Error bounds on the quadrupole moment Θ_xx of 2-fluorofuran

2-Fluorofuran, C₄H₃FO, is the planar ring O–C(F)–CH–CH–CH, numbered 1 to 5 in that order, with F6 on C2. The ring atoms lie on a circle in the yz plane, with z pointing from its centre to O1 and numbers increasing from +z towards +y, and outside bonds are radial. It has O1–C2 = 1.32, C2–C3 = 1.37, C3–C4 = 1.44, C4–C5 = 1.37, C5–O1 = 1.36, C2–F6 = 1.31 and C–H = 1.09 Å. Ĥ is the Coulomb Hamiltonian of 8 π electrons (36 more are frozen) in 6 orbitals: π₁² π₂² π₃² π₄² of Hartree–Fock (RHF) in cc-pVDZ, and the 2 virtual π combinations closest to the STO-3G space. Its rounded integrals define a finite-basis problem, not the continuum one. Energies are in mEh, with totals counted from E(RHF) = −327.485 Eh. The Fock levels are π₁ −738 (69% on F6), π₂ −643 (55% on O1), π₃ −404 (37% on C4), π₄ −320 (36% on C5), π₅ 245 (33% on C2) and π₆ 340. Percentages are uncertified weights of orbitals on atoms and, below, of vectors in excitations i → a of the RHF determinant (only the largest are listed).

ψ is the lowest of 105 ¹A′ states (in Cs), and A is the quadrupole moment Θ_xx, ½Σq(3x² − r²) over all charges q, about the centre of nuclear charge (in ea₀²). Operators are projected on these states. Atomic orbitals are the valence STO-3G functions, projected on the active orbitals and Löwdin-orthogonalized. Enclose ⟨A⟩ in ψ from the means E, a and standard deviations σ, Δ of Ĥ, A in trial states φ: the normalized Møller–Plesset wavefunctions through a given order. A sharp floor under the second level may be used. Bounds are rounded outwards. Widths are taken from the printed bounds; other table entries, intermediate steps and diagnostics use unrounded values.

As an exception, ratios quoted in the text come from the printed numbers. Bounds on sin θ and the margin after ± are rounded up, and the worst-case cos θ down.

The one-electron matrix of A has the rounded eigenvalues −0.51, 1.13, 1.35, 2.86, 3.79, 6.57, and the nuclei and frozen electrons add −23.83. Filling the unrounded ones from either end with 4 pairs gives A₋ = −14.2 ≤ A ≤ A₊ = 5.4. Shell by shell, RHF gives −23.826 (nuclei and frozen electrons) + 2×4.661 (π₁) + 2×2.253 (π₂) + 2×1.603 (π₃) + 2×1.756 (π₄) ≈ −3.28. The determinant's Δ² = 2×1.02² (π₁ → π₅) + 2×0.685² (π₄ → π₅) + 2×0.659² (π₁ → π₆) + 2×0.540² (π₃ → π₆) + 2×0.237² (π₃ → π₅) + 2×0.229² (π₂ → π₅) + … ≈ 2.18², and its σ² = 203² is 24% π₃ π₄ → π₅ π₆, 15% π₄² → π₅² and 13% π₄² → π₆². The second ¹A′ level (39% π₃ → π₅), rounded down, is β = 271. A verified Cholesky factorization of Ĥ − β plus a rank-one term proves that only ψ lies below it (this step needs the whole matrix, and is not timed below).

Write ψ = φ cos θ + χ sin θ, with χ ⊥ φ. Any admixture of levels above β adds to the spread of φ's energy, so (Temple, Eckart) tan θ ≤ σ/(β − E), which for order 1 is 82.48/(271 + 40.1): at worst, sin θ = 0.2563 and cos θ = 0.9665. If B ⪰ 0 has mean b in φ, Cauchy–Schwarz gives ⟨B⟩ ≥ ⟨ψ|B|φ⟩²/b ≥ (b cos θ − Δ sin θ)²/b for a positive bracket (Weinhold). Here a = −3.24 and Δ = 2.099. For B = A + 14.2 the bracket is 10.96×0.9665 − 2.099×0.2563 = 10.05, so ⟨A⟩ ≥ −14.2 + 10.05²/10.96 ≈ −5.0. For B = 5.4 − A the bracket is 8.64×0.9665 − 2.099×0.2563 = 7.81, so ⟨A⟩ ≤ 5.4 − 7.81²/8.64 ≈ −1.6. Without Δ, the bound a ± (A₊ − A₋) sin θ = −3.24 ± 5.03 is 3.0 times as wide.

The same steps for each trial state, with the milliseconds taken to find it, give:
φ | dimension | ms | E | σ | a | Δ | sin θ ≤ | lower | upper
RHF | 1 | <0.1 | 0.0 | 203 | −3.28 | 2.18 | 0.600 | −9.2 | 1.8
order 1 | 45 | 0.2 | −40.1 | 82.5 | −3.24 | 2.10 | 0.257 | −5.0 | −1.6
order 2 | 105 | 0.2 | −47.1 | 39.2 | −3.22 | 2.07 | 0.123 | −3.9 | −2.5
order 3 | 105 | 0.4 | −48.7 | 19.6 | −3.20 | 2.06 | 0.0613 | −3.50 | −2.92
order 4 | 105 | 0.5 | −49.1 | 9.82 | −3.20 | 2.05 | 0.0307 | −3.34 | −3.06
order 6 | 105 | 0.7 | −49.2 | 2.33 | −3.193 | 2.04 | 0.00729 | −3.224 | −3.162
order 8 | 105 | 0.8 | −49.2 | 0.487 | −3.192 | 2.04 | 0.00152 | −3.199 | −3.185

The RHF value, −3.2814, is first excluded by order 6, and order 8 proves that correlation in this space raises ⟨A⟩ by 0.082 to 0.097 ea₀². ⟨A⟩ is negative, as order 1 is the first to prove. The width at order 8 is 16% of 0.0894, the distance from RHF's −3.2814 to the uncertified true −3.1920.

Diagonalization (uncertified) gives E₀ = −49.22 and ⟨A⟩ = −3.1920, and locates the slack. For some of the trial states, the table compares the bound on sin θ that an exact E₀ would allow with the true value, and then shows what the error χ is made of and how much it changes ⟨A⟩:
φ | E − E₀ | Eckart's √((E − E₀)/(β − E₀)) | true sin θ | χ | cosine of χ and (A − a)φ | linear term, sin 2θ ⟨χ, Aφ⟩ | ⟨A⟩ − a
order 1 | 9.1 | 0.17 | 0.11 | 88% doubles | 0.051 | 0.024 | 0.051
order 2 | 2.1 | 0.081 | 0.056 | 78% doubles | 0.087 | 0.020 | 0.027
order 3 | 0.49 | 0.040 | 0.027 | 71% doubles | 0.098 | 0.011 | 0.013
order 4 | 0.12 | 0.020 | 0.013 | 65% doubles | 0.099 | 0.0054 | 0.0058
order 6 | 0.0060 | 0.0044 | 0.0029 | 56% doubles | 0.090 | 0.0011 | 0.0011

At order 2, the bound on sin θ is 2.2 times the truth: it allows for an error only 320 above E₀, while the root-mean-square excitation is 705. For order 2, (A − a)φ is 93% singles and χ mainly doubles, and taking the two as parallel overstates the linear term 11-fold.

With order 8's sin θ ≤ 0.00152, other observables are bounded too:
observable | range | RHF | a | Δ | lower | upper
O1–C2 π bond order, ½(u†v + v†u) summed over spin, for their atomic p_x orbitals u and v | [−1, 1] | 0.4384 | 0.4162 | 0.438 | 0.4148 | 0.4176
C5–O1 spin correlation, the scalar product of the π spins on the two atoms | [−0.75, 0.25] | −0.056 | −0.0592 | 0.226 | −0.0600 | −0.0585